Antiferromagnetic spin-1 bosons on the strained honeycomb lattice at filling 1

Each site of the infinite strained honeycomb lattice (zigzag chains, joined by vertical bonds) holds any number of spin-1 bosons, with Cartesian components a, b, c, total number n and total spin S. A site has 2 zigzag bonds and 1 vertical bond.
H = −Σ_zigzag K_ij − 2 Σ_vertical K_ij + Σ u_i, with K_ij = a_i†a_j + b_i†b_j + c_i†c_j + h.c. and u = 3n(n − 1) + ¾(S² − 2n).
Bound e, the lowest energy per site at mean density ⟨n⟩ = 1.

Bounds and percentage ranges are rounded outwards (lower ends down, upper ends up). Gaps and other percentages come from the printed numbers.

Anderson's bound writes H as a sum of overlapping cluster Hamiltonians h, each at least its lowest level. Single bonds need no chemical potential here. Each h conserves N = Σ n, so small N can be diagonalized (levels at or near the minimum are rounded down, to certified floors). For the tail of large N, h is bounded by a sum of one-site floors, since ±K_ij ≤ n_i + n_j, and S² ≥ 0 gives u ≥ −(9/2)n + 3n².
A zigzag bond has h = −K₁₂ + ¼(u₁ + u₂). For N = 0…4 the lowest levels are 0, −1, −1.6599, −1.413, −0.801. For whole n the floor is 0.75n² − 2.125n ≥ 2n − 5.625 on each end, so h ≥ 2N − 11.25, which is at least −1.25 from N = 5 on.
A vertical bond has 2 times the h of a zigzag bond.
So e ≥ −1.6599 + 1/2 × (−3.3198) ≥ −3.320.

Trial states bound e from above. The best Gutzwiller product of one-site states that was found has probabilities P(0), P(1), … ≈ 0.237, 0.545, 0.198, 0.019, 0.001, <0.001, … with a condensate amplitude of 0.92. From its unrounded amplitudes, on-site energy 1.304 and hopping −3.391 give e ≤ −2.087. Products of clusters of 2 sites, holding all the vertical bonds, give −2.191.

In the table, a cluster's bonds first have equal weights within a class, each with its share of its ends. Then each u, n and bond gets its own weight. The chemical potential is optimized for every entry. Sectors up to the listed N (lower for a row's smaller clusters) are certified one by one, on symmetric states, which hold the lowest level by Perron–Frobenius. A star is all the bonds at one site. Gaps from the reweighted bounds to −2.191 are relative to T = 3.39, the size of the hopping energy in the cluster product.
clusters | sites | N ≤ | states in the largest sector | e ≥ (equal) | e ≥ (reweighted) | gap | seconds
bonds | 2, 2 | 11 | 2184 | −3.320 | −3.320 | 33% | 0.7
pairs of adjacent bonds of one class + vertical bonds | 3, 2 | 8 | 6582 | −3.044 | −2.994 | 24% | 0.8
stars | 4 | 10 | 181974 | −2.663 | −2.655 | 14% | 50

Once averaged over the lattice's symmetries, a state has the same ⟨n⟩, ⟨u⟩ and ⟨K⟩ throughout each class, and reweighting exploits that. The optimum of the equally weighted stars has these uncertified averages:
part | averages | its best share of the class's u or K
α: 1 site of degree 3 | ⟨n⟩ = 1.00, ⟨u⟩ = 1.05 | 0.59
β: 2 sites of degree 1 | ⟨n⟩ = 1.00, ⟨u⟩ = 0.88 | 0.19
γ: 1 site of degree 1 | ⟨n⟩ = 1.01, ⟨u⟩ = 0.96 | 0.22
2 zigzag bonds α–β | ⟨K⟩ = 1.77 | 1.00
1 vertical bond α–γ | ⟨K⟩ = 1.87 | 1.00
After reweighting, ⟨u⟩ = 0.99 on sites, ⟨K⟩ = 1.78 on zigzag bonds and ⟨K⟩ = 1.86 on vertical bonds. Leaving the weights of n or of u unoptimized gives −2.656 or −2.662. With all weights free, also making equivalent sites agree on every P(n) up to n = 4 adds nothing visible. At the reweighted optimum (−2.655) the 4-site cluster has N = 4, and P(n) ≈ 0.224, 0.564, 0.201, 0.011, <0.001, … on a site of degree 3, against 0.231, 0.555, 0.198, 0.016, <0.001, … in the cluster product. Thus −2.655 ≤ e ≤ −2.191, and the Gutzwiller bound is too high by 3.0% to 17% of T.

With the hopping scaled by s, using reweighted pairs of adjacent bonds of one class + vertical bonds:
s | e ≥ | Gutzwiller e ≤
1/4 | −0.401 | −0.038
1/2 | −1.194 | −0.546
3/4 | −2.079 | −1.269
5/4 | −3.921 | −2.956
3/2 | −4.856 | −3.856
2 | −6.761 | −5.714
As e is concave in s, the true hopping energy at s = 1 is at least (−6.761 + 2.191)/1 = −4.57 and at most (−2.191 + 0.401)/0.75 < −2.386.